The saturation field of the Hubbard model on a chain with triangles, four-rings and three sites per cell

Spin-½ electrons move on an infinite one-dimensional lattice with sites A, B and C in each cell. Each cell's bonds, with the far end's cell offset in brackets, are of four types:
  α: A–B
  β: A–C, B–C
  γ: A–B(1)
  δ: C–C(1)
Coordination numbers are 3 for A and B, and 4 for C.

  H = −Σ_bonds t T_ij + Σ_sites U d_i,

with T_ij = Σ_σ (c†_iσ c_jσ + h.c.), n_i = n_i↑ + n_i↓ and d_i = n_i↑ n_i↓. Here t = 1 and U = 6. There is n = 1 electron per site. A field adds −ω times the total Sᶻ. What is the least ω = ω_c at which the state with all spins up is a ground state?

Bounds are rounded outwards (lower ones down, upper ones up), and Lanczos's values of Δ up. Percentages come from the printed bounds.

A lower bound on ω_c. The polarized state cannot hop, and is an eigenstate of H with energy 0 per site. If one flipped spin changes H by Δ, a dilute gas of them wins for ω < −Δ. Apply −S⁻_A − S⁻_B + 3 S⁻_C, summed over the cells R with phase exp(ikR) at k = π. Lanczos's recursion from this state has the diagonal elements 0, 6, 3960/661, ≈6.0089, ≈5.8998 and squared couplings 144/11, 1322/99, ≈8.9344, ≈9.3889. Numbers marked ≈ are rounded from exact fractions, which the later steps use. Two vectors give Δ = 3 − √(9 + 144/11) ≤ −1.7000, and further ones −2.0491, −2.1104 and −2.1225.
A larger basis has every configuration, up to translation, that H reaches in a few steps from a flip within one site. With 147 of them, the lowest Δ is about −1.601 at k = 0, −1.588 at π/6, −1.569 at π/3, −1.657 at π/2, −1.876 at 2π/3, −2.058 at 5π/6 and −2.126 at π. At k = π the proved bounds are:
steps | configurations | ω_c is at least
1 | 13 | 1.7352
2 | 27 | 2.0760
3 | 41 | 2.1175
4 | 57 | 2.1244
6 | 93 | 2.1258
9 | 147 | 2.1259
Going on to 201 configurations adds nothing at this precision.
The flip can also fall apart. A hole at k = π changes H by at most −2.7320, and a distant down electron at k = 0 by at most 2.5858, so ω_c ≥ 0.1462, which is no better.

An upper bound. Spread the terms of one cell of H − ωSᶻ − μ Σ n_i over equivalent places in a cluster operator h, or in several (I, II, …). The whole is then a positive sum of symmetric copies of these, so if all spins up is lowest in each, it is an exact ground state. The table has the least ω for which this was proved, with each type of term's total shared equally and with the shares optimized. In equal sharing, each of several clusters counts once for every symmetric copy that it has per cell. The equivalent sites are A ~ B. Sites are named by position, so B1 is site B of cell 1.
row | sites | bonds | equal weights | optimized | excess over 2.1259 | seconds
(a) | A0 C0; A0 B0; A0 B1; C0 C1 | 1β; 1α; 1γ; 1δ | 5.545 | 4.372 | 106% | 0.1
(b) | A0 B0 C0; A0 C0 B1; A0 C0 C1 | 1α 2β; 1β 1γ; 1β 1δ | 6.136 | 3.175 | 49% | 0.4
(c) | A0 B0 C0; A0 B0 B1; A0 C0 C1 | 1α 2β; 1α 1γ; 1β 1δ | 4.270 | 3.238 | 52% | 0.4
(d) | A0 B0 C0 B1; A0 C0 B1 C1 | 1α 2β 1γ; 2β 1γ 1δ | 6.113 | 3.028 | 42% | 0.3
(e) | A0 B0 C0 B1; A0 B0 C0 C1 | 1α 2β 1γ; 1α 2β 1δ | 4.360 | 2.967 | 40% | 0.3
(f) | A0 B0 C0 B1 C1 | 1α 3β 1γ 1δ | 3.008 | 2.881 | 36% | 0.3
(g) | A0 B0 C0 A1 B1 C1 | 2α 4β 1γ 1δ | 3.093 | 2.832 | 33% | 0.7
(h) | A0 B0 C0 A1 B1 C1 B2 | 2α 4β 2γ 1δ | 2.957 | 2.786 | 31% | 4
(i) | A0 B0 C0 A1 B1 C1 C2 | 2α 4β 1γ 2δ | 3.307 | 2.431 | 14% | 4

Row (a), with sites numbered from 1 as listed, has bonds β 12 in I, α 12 in II, γ 12 in III and δ 12 in IV. At ω = 4.38 and μ = 2.065, take
  h on I = −2 T_12 + 6.847 d_1 + 0.865 d_2 − 2.908 n_1 + 0.083 n_2 − 2.92 Sᶻ_1 − 2.19 Sᶻ_2.
  h on II = −T_12 + 2.576(d_1 + d_2)/2 − 0.611(n_1 + n_2)/2 − 2.92(Sᶻ_1 + Sᶻ_2)/2.
  h on III = −T_12 + 2.577(d_1 + d_2)/2 − 0.611(n_1 + n_2)/2 − 2.92(Sᶻ_1 + Sᶻ_2)/2.
  h on IV = −T_12 + 5.135(d_1 + d_2)/2 − 2.148(n_1 + n_2)/2 − 2.19(Sᶻ_1 + Sᶻ_2)/2.
All spins up has −5.38, −2.071, −2.071 and −3.243. With Sᶻ lower by ½, 1, 3/2, … the lowest levels exceed that by about 0.08, 0.005, 2.85, 5.11 on I; 0.04, 0.003, 1.50, 2.92 on II; 0.04, 0.003, 1.50, 2.92 on III; 0.62, 0.002, 1.72, 2.19 on IV. So ω_c ≤ 4.38. The table's 4.372 has a separate certificate, not shown, with less rounded coefficients.

Row (d) has bonds α 12, β 13 23, γ 14 in I and β 12 34, γ 13, δ 24 in II. At ω = 3.03 and μ = 1.77, take
  h on I = −T_12 − 0.641 T_13 − 0.554 T_23 − 0.662 T_14 + 5.096 d_1 + 3.374 d_2 + 0.922 d_4 − 0.103 d_3 − 1.824 n_1 − 0.932 n_2 − 0.478 n_4 + 0.077 n_3 − 2.106 Sᶻ_1 − 1.332 Sᶻ_2 − 0.635 Sᶻ_4 − 0.642 Sᶻ_3.
  h on II = −0.805(T_12 + T_34)/2 − 0.338 T_13 − T_24 + 2.608(d_1 + d_3)/2 + 6.103(d_2 + d_4)/2 − 0.306(n_1 + n_3)/2 − 1.847(n_2 + n_4)/2 − 1.987(Sᶻ_1 + Sᶻ_3)/2 − 2.388(Sᶻ_2 + Sᶻ_4)/2.
All spins up has −5.5145 and −4.3405. The levels exceed that by about 0.0004, 0.001, 0.002, 0.27, 0.71, 1.55, 3.91, 4.72 on I; 0.0003, 0.0007, 0.35, 0.85, 1.37, 2.02, 3.29, 4.38 on II. So ω_c ≤ 3.03. The table's 3.028 has a separate certificate.

Row (f) has bonds α 12, β 13 23 45, γ 14, δ 35. At ω = 2.89 and μ = 1.666, take
  h = −T_12 − 1.18 T_13 − 0.656 T_23 − 0.164 T_45 − T_14 − T_35 + 7.994 d_1 + 2.792 d_2 + 1.214 d_4 + 4.624 d_3 + 1.376 d_5 − 3.039 n_1 − 0.137 n_2 − 0.156 n_4 − 1.59 n_3 − 0.076 n_5 − 3.262 Sᶻ_1 − 1.295 Sᶻ_2 − 1.223 Sᶻ_4 − 1.777 Sᶻ_3 − 1.113 Sᶻ_5.
All spins up has −9.333. The levels exceed that by about 0.002, 0.005, 0.008, 0.66, 1.13, 1.80, 2.80, 4.22, 7.23, 8.67. So ω_c ≤ 2.89. The table's 2.881 has a separate certificate.

Row (g) has bonds α 12 45, β 13 23 46 56, γ 15, δ 36. At ω = 2.84 and μ = 2.475, take
  h = −(T_12 + T_45)/2 − 1.422(T_13 + T_56)/2 − 0.578(T_23 + T_46)/2 − T_15 − T_36 + 10.817(d_1 + d_5)/2 + 1.183(d_2 + d_4)/2 + 6(d_3 + d_6)/2 − 5.245(n_1 + n_5)/2 + 0.295(n_2 + n_4)/2 − 2.475(n_3 + n_6)/2 − 4.486(Sᶻ_1 + Sᶻ_5)/2 − 1.194(Sᶻ_2 + Sᶻ_4)/2 − 2.84(Sᶻ_3 + Sᶻ_6)/2.
All spins up has −11.685. The levels exceed that by about 0.03, 0.004, 0.03, 0.08, 0.41, 0.94, 2.24, 2.83, 4.31, 5.13, 7.67, 8.52. So ω_c ≤ 2.84. The table's 2.832 has a separate certificate.

Row (i) is best, and equal weights reach only 2.957. Result: 2.1259 ≤ ω_c ≤ 2.431. So no larger complex can lie more than 0.3051 per flip below the best of the trial states. The upper bound comes from row (i), by a separate certificate that is not shown.